Three qubits on a chain with YY coupling, and two modes with transverse coupling

With Pauli matrices X, Y, Z and untruncated oscillators a and b, in units of a's quantum,
H = 0.5(Z₁ + Z₂ + Z₃) + 0.25(Y₁Y₂ + Y₂Y₃) + a†a + b†b + 0.3(X₁ − X₂ + X₃)(a + a†) + 0.6X₂(b + b†).
Bound the ground energy E from below, by sums of squares and by constraints on the ground state's moments.

Bounds are rounded outwards (lower ones down, upper ones up). Gaps and percentages come from the printed numbers, unless stated otherwise.

H is real and commutes with Z₁Z₂Z₃(−1)^(a†a + b†b) and the relabelling (3 → 1, 1 → 3). A Ritz state with up to 10 quanta gives E ≤ −1.9269401, which is S ≈ 0.364 below the uncoupled level at −1.562443. Dropping the squares A†A with A = 0.3(X₁ − X₂ + X₃) + a and A†A with A = 0.6X₂ + b leaves −0.63 + 0.5(Z₁ + Z₂ + Z₃) + 0.18(X₁X₂ − X₁X₃ + X₂X₃) + 0.25(Y₁Y₂ + Y₂Y₃), so E ≥ −2.1473, a gap of 0.61 S.

Any other squares A†A may be dropped too, if what remains acts on the qubits alone. Letting A combine a, a†, b, b† and qubit operators of the same symmetry gives −1.9479, closing 90% of that gap. Further terms in A, the best pair first, with the runners-up in brackets:
Z₂b and Z₂b†: −1.9339, 97% closed (in their place, the pair with Z₁Z₂Z₃b would reach about −1.9377 and that with X₁X₃b −1.9463).
X₁X₃a and X₁X₃a†: −1.9325, 97% closed (in their place, the pair with Z₁Z₃a would reach about −1.9328 and that with Y₁Y₃a −1.9330).

Pruned and rounded, such a certificate is H = R + Σ Qᵢⱼvᵢ†vⱼ, with Q positive semidefinite and given by its lower triangle:
v = (X₁ + X₃, i(Y₁ + Y₃), X₂, iY₂, X₁Z₂ + Z₂X₃, i(Y₁Z₂ + Z₂Y₃), a, a†, b, b†, Z₂b),
Q = [0.131; −0.084, 0.082; −0.067, 0.006, 0.435; 0.003, 0.024, −0.259, 0.33; −0.003, 0.002, −0.061, 0.067, 0.027; −0.003, 0, 0.101, −0.082, −0.029, 0.037; 0.249, −0.055, −0.275, 0.02, −0.01, −0.012, 0.954; 0.051, −0.055, −0.025, 0.02, 0.01, −0.012, 0, 0.046; 0.005, 0.001, 0.246, −0.047, 0.017, 0.021, 0.018, 0, 0.474; −0.005, 0.004, 0.102, −0.095, −0.035, 0.041, 0, −0.018, 0, 0.051; 0.018, 0.02, −0.048, 0.252, 0, 0.003, 0, 0, 0, 0, 0.475].
Expanding reproduces H's terms with oscillators, for example:
X₁a: 0.249 + 0.051 = 0.3
X₂a: −0.275 − 0.025 = −0.3
X₂b: 0.246 + 0.102 + 0.252 = 0.6
a†a: 0.954 + 0.046 = 1
b†b: 0.474 + 0.051 + 0.475 = 1
iY₁a: 0.055 − 0.055 = 0
iY₂a: −0.02 + 0.02 = 0
X₁b: 0.005 − 0.005 = 0
iY₁b: −0.001 + 0.004 − 0.003 = 0
iY₂b: 0.048 + 0.047 − 0.095 = 0
What remains is R = −1.416 + 0.274(Z₁ + Z₃) − 0.006Z₂ − 0.002(Z₁Z₂ + Z₂Z₃) − 0.316X₁X₃ − 0.238Y₁Y₃ + 0.012X₁Z₂X₃, whose lowest eigenvalue gives E ≥ −1.976. This short version closes 78% of the first gap.

Allowing every A that is linear in the oscillators is the same as minimizing ⟨H⟩ over moments of degree 2 with all ⟨A†A⟩ ≥ 0, and gives −1.92775. An eigenstate also has ⟨[H, O]⟩ = 0, which that optimum violates. Of the most violated cases, these four gain most, with shares from unrounded bounds:
[H, X₁X₂b²] = −1.2X₁b − 2X₁X₂b² + i(X₁Y₂b² + Y₁X₂b²) − 0.5iX₁Z₂Y₃b² has the mean −0.019. Imposed alone, it closes 7.9% of what is left.
[H, X₁Z₂b] = −0.6iX₁Y₂ − X₁Z₂b + iY₁Z₂b + 0.5iX₁X₂Y₃b + 0.6i(X₁Y₂ab + X₁Y₂a†b) − 1.2i(X₁Y₂b² + X₁Y₂b†b) has the mean 0.0094. Imposed alone, it closes 5.4% of what is left.
[H, X₁b] = −0.6X₁X₂ − X₁b + iY₁b − 0.5iZ₁Y₂b has the mean 0.0053. Imposed alone, it closes 3.3% of what is left.
[H, iY₁b] = −0.6iY₁X₂ + X₁b − iY₁b − 0.6(Z₁ab + Z₁a†b) has the mean −0.0062. Imposed alone, it closes 2.8% of what is left.
A ground state has ⟨O†[H, O]⟩ ≥ 0 as well, since O cannot lower its energy. The cases that limit the fourth moments are
O = a²: ⟨0.6(X₁a†²a − X₂a†²a + X₃a†²a) + 2a†²a²⟩ ≤ 0.
O = ab: ⟨0.6X₂a†b†a + 0.3(X₁a†b†b − X₂a†b†b + X₃a†b†b) + 2a†b†ab⟩ ≤ 0.
O = b²: ⟨1.2X₂b†²b + 2b†²b²⟩ ≤ 0.

In the table O runs over the products whose commutator fits the degree, and ⟨Oᵢ†[H, Oⱼ]⟩ is a positive matrix. A row keeps the bound from a subset of its constraints if that came out higher.
constraints | moments | lower bound | gap/S | time
degree 2: squares | 161 | −1.92775 | 0.0022 | 60 ms
and [H, O] | 161 | −1.92707 | 3.6e-4 | 60 ms
and O†[H, O] | 161 | −1.92707* | 3.6e-4 | 0.5 s
degree 4: squares alone | 723 | −1.92775 | 0.0022 | 2 s
and O†[H, O] for O = a², ab, b² | 723 | −1.926953 | 3.5e-5 | 2 s
and [H, O] | 723 | −1.9269429 | 7.7e-6 | 2 s
and O†[H, O] | 723 | −1.9269429* | 7.7e-6 | 30 s
*Proved, but the solver was too inaccurate to tell whether these constraints give more.
Squares of degree 4 alone gain nothing, as their quartic terms cannot cancel. The solver's residuals are bounded with the ground state's ‖aᵏψ‖ ≤ 0.9ᵏ and ‖bᵏψ‖ ≤ 0.6ᵏ, which follow from taking those powers for O. Maximizing ⟨H⟩ under the last row's constraints gives E ≤ −1.910 with no trial state.

With ⟨H⟩ held below the Ritz bound, the sixth row encloses these moments of the equal mixture of ground states:
moment | first row's optimum (uncertified) | proved
⟨Z₁⟩ | −0.894 | [−0.8937, −0.8936]
⟨Z₂⟩ | −0.693 | [−0.6942, −0.6941]
⟨Y₁Y₂⟩ | −0.125 | [−0.1263, −0.1262]
⟨X₁a⟩ | −0.290 | [−0.2906, −0.2904]
⟨X₂a⟩ | 0.324 | [0.3255, 0.3256]
⟨X₂b⟩ | −0.399 | [−0.3953, −0.3951]
⟨a²⟩ | 0.271 | [0.2719, 0.2720]
⟨a†a⟩ | 0.219 | [0.2194, 0.2195]
⟨b†b⟩ | 0.179 | [0.1755, 0.1756]